Casimir inequalities for the spin-½ Heisenberg three-leg ladder

Each cell n ∈ ℤ has spins aₙ, bₙ and cₙ of length ½ (ħ = 1), and

H = Σₙ [−4 (aₙ·aₙ₊₁ + bₙ·bₙ₊₁ + cₙ·cₙ₊₁) + 3 (aₙ·bₙ + bₙ·cₙ)].

Bound the ground-state energy per cell, e, in exact rationals by adding angular momenta.

Bounds and percentage ranges are rounded outwards (lower ends down, upper ends up). The gap and percentages come from the printed bounds.

Averaged over n, let x = ⟨aₙ·aₙ₊₁ + cₙ·cₙ₊₁⟩/2, y = ⟨bₙ·bₙ₊₁⟩ and z = ⟨aₙ·bₙ + bₙ·cₙ⟩/2, so that e = −8x − 4y + 6z. A block here is two groups of spins, with one coupling inside each and one between them. The pairs in a group of total length A add up to [A(A + 1) − Σs(s + 1)]/2, and groups of lengths A ≥ B have a scalar product in [−B(A + 1), AB]. A block's lowest level, averaged over its images under the lattice's symmetries, is a linear inequality on the means, and a linear program combines these.

Single bonds give x ≤ 1/4, y ≤ 1/4 and z ≥ −3/4, so e ≥ −2 − 1 − 9/2 = −15/2 = −7.5.

Blocks of three spins:
- b₁·(a₁ + c₁) ≥ −½×(1 + 1), so z ≥ −1/2 (the last optimum had −3/4).
Then e = −8x − 4y + 6z ≥ −2 − 1 − 3 = −6. An optimal point is x = 1/4, y = 1/4, z = −1/2. Such blocks of four, five or six gain nothing in x, y and z alone.

All two-group blocks of up to six among seven consecutive spins (ordered a₁, b₁, c₁, a₂, …), with 10 unknowns, stay at −6.

From above, take products of blocks in which two groups at full length are coupled to their least total spin. The projection theorem gives the moments, and a bond between blocks has their product. Periods of 1, 2 and 3 cells were searched.
- Single spins, repeated every cell: point a₁, c₁ up and b₁ down. Then x = 1/4, y = 1/4 and z = −1/4, so e ≤ −9/2 = −4.5.
- Pairs: nothing lower was found.
- Up to five spins: nothing lower was found.

Numerically, locally translation-invariant density matrices on 11 spins certify e ≥ −5.229 (1 s for the best cluster tried), and a matrix-product state of bond dimension 32 certifies e ≤ −5.175 (1 s). The gap between the rational bounds −6 and −9/2 is 1.50, about 29% of |e| ≈ 5.175. By the numerical bounds, the rational lower bound's own error is 51 to 55% of that gap.

The matrix-product state has x = 0.2295, y = 0.2107 and z = −0.4160 (uncertified). Its excess over −6 is the sum of each inequality's slack times its multiplier:

inequality | slack | multiplier | product
x ≤ 1/4 | 0.0205 | 8 | 0.1640
y ≤ 1/4 | 0.0393 | 4 | 0.1572
z ≥ −1/2 | 0.0840 | 6 | 0.5040

These products, from the rounded means, add up to 0.8252.